Γ₈⊗(e + t₂) Jahn–Teller model: fifth level of a sector

An electronic quartet is coupled to five degenerate vibrations aᵢ through Hermitian 4×4 matrices with ΓᵢΓₖ + ΓₖΓᵢ = 2δᵢₖ. Their number of quanta, N = Σaᵢ†aᵢ, has no cut-off, and in units of one quantum
H = N + 1.5ΣᵢΓᵢ(aᵢ + aᵢ†).
Enclose the fifth-lowest eigenvalue E among the states that H connects to a state of one quantum that ΣΓᵢaᵢ annihilates.

Bounds are rounded outwards (lower ones down, upper ones up). Gaps come from the printed numbers.

With A = ΣΓᵢaᵢ, anticommutation gives AA† + A†A = 2N + 5. So repeated A† generates a chain from N = 1, along which A†A takes the values 0, 7, 2, 9, 4, …. In this chain d(n) = ⟨n|H|n⟩ and β(n) = ⟨n−1|H|n⟩², counting sites from 0.
d(2j) = 2j + 1, β(2j) = 2.25(2j).
d(2j+1) = 2j + 2, β(2j+1) = 2.25(2j+7).
Thus d = 1, 2, 3, 4, 5, 6, 7, 8, … and β = 0, 15.75, 4.5, 20.25, 9, 24.75, 13.5, 29.25, ….

For any weight q > 0, a link can lower the energy by at most qψ(n)² + (β/q)ψ(n−1)², by a completed square. So H ≥ diag R, with R(n) = d(n) − q(n) − β(n+1)/q(n+1) and q(0) = 0. For the tail, q(2j) = 0.5(2j) and q(2j+1) = 0.4(2j+7) give
R(2j) = 2j + 1 − 0.5(2j) − 5.625 = j − 4.625,
R(2j+1) = 2j + 2 − 0.4(2j+7) − 4.5 = 1.2j − 5.3.
Beyond site 20, R(n) ≥ R(22) = 6.375 ≥ x = 2.202, so there the pivots of H − x, eliminated inwards by p(n) = d(n) − x − β(n+1)/p(n+1), are at least q(n). From q(21) = 10.8, rounding down:
p(20): 18.798 − 60.75/10.8 → 13.173
p(19): 17.798 − 45/13.173 → 14.381
p(18): 16.798 − 56.25/14.381 → 12.886
p(17): 15.798 − 40.5/12.886 → 12.655
p(16): 14.798 − 51.75/12.655 → 10.708
p(15): 13.798 − 36/10.708 → 10.436
p(14): 12.798 − 47.25/10.436 → 8.27
p(13): 11.798 − 31.5/8.27 → 7.989
p(12): 10.798 − 42.75/7.989 → 5.446
p(11): 9.798 − 27/5.446 → 4.84
p(10): 8.798 − 38.25/4.84 → 0.895
p(9): 7.798 − 22.5/0.895 → −17.342
p(8): 6.798 + 33.75/17.342 → 8.744
p(7): 5.798 − 18/8.744 → 3.739
p(6): 4.798 − 29.25/3.739 → −3.025
p(5): 3.798 + 13.5/3.025 → 8.26
p(4): 2.798 − 24.75/8.26 → −0.199
p(3): 1.798 + 9/0.199 → 47.024
p(2): 0.798 − 20.25/47.024 → 0.367
p(1): −0.202 − 4.5/0.367 → −12.464
p(0): −1.202 + 15.75/12.464 → 0.061
With four negative pivots, Sylvester's law of inertia allows at most four levels below x, so E ≥ 2.202.

Cutting the chain after site 20 can only raise each level (Ritz). At x = 2.205, rounding up:
p(20): 18.795 → 18.795
p(19): 17.795 − 45/18.795 → 15.401
p(18): 16.795 − 56.25/15.401 → 13.143
p(17): 15.795 − 40.5/13.143 → 12.714
p(16): 14.795 − 51.75/12.714 → 10.725
p(15): 13.795 − 36/10.725 → 10.439
p(14): 12.795 − 47.25/10.439 → 8.269
p(13): 11.795 − 31.5/8.269 → 7.986
p(12): 10.795 − 42.75/7.986 → 5.442
p(11): 9.795 − 27/5.442 → 4.834
p(10): 8.795 − 38.25/4.834 → 0.883
p(9): 7.795 − 22.5/0.883 → −17.686
p(8): 6.795 + 33.75/17.686 → 8.704
p(7): 5.795 − 18/8.704 → 3.727
p(6): 4.795 − 29.25/3.727 → −3.053
p(5): 3.795 + 13.5/3.053 → 8.217
p(4): 2.795 − 24.75/8.217 → −0.217
p(3): 1.795 + 9/0.217 → 43.27
p(2): 0.795 − 20.25/43.27 → 0.328
p(1): −0.205 − 4.5/0.328 → −13.924
p(0): −1.205 + 15.75/13.924 → −0.073
Five are negative, so E < 2.205.

Likewise, with more digits and enough sites to converge, for levels 1 to 6:
level | uncoupled | lower | upper
1 | 1 | −3.3275 | −3.3274
2 | 2 | −2.0140 | −2.0139
3 | 3 | −0.6482 | −0.6481
4 | 4 | 0.7607 | 0.7608
5 | 5 | 2.2034 | 2.2035
6 | 6 | 3.6669 | 3.6670
Levels 1 and 2 stay at least 1.31 apart.

Levels 4 to 6 have the mean spacing D ≈ 1.45. Each row is a separate certificate, whose pivots keep more digits than the worked ones.
last site kept | lower (pivots) | upper (chain cut there) | gap/D | time
4 | −2.9 (tail) | 9.6 | 8.6 | 3 ms
7 | −0.63 (tail) | 5.41 | 4.2 | 4 ms
11 | 1.37 (tail) | 3.01 | 1.1 | 3 ms
15 | 2.176 | 2.244 | 0.047 | 3 ms
20 | 2.20338 | 2.20350 | 8.3e-5 | 4 ms
25 | 2.203436667 | 2.203436682 | 1.0e-8 | 4 ms
(tail): set by the least R further out.

The uncertified eigenvector's largest weights are 15% on site 11, 14% on site 12 and 13% on site 7, with ⟨N⟩ ≈ 9.85.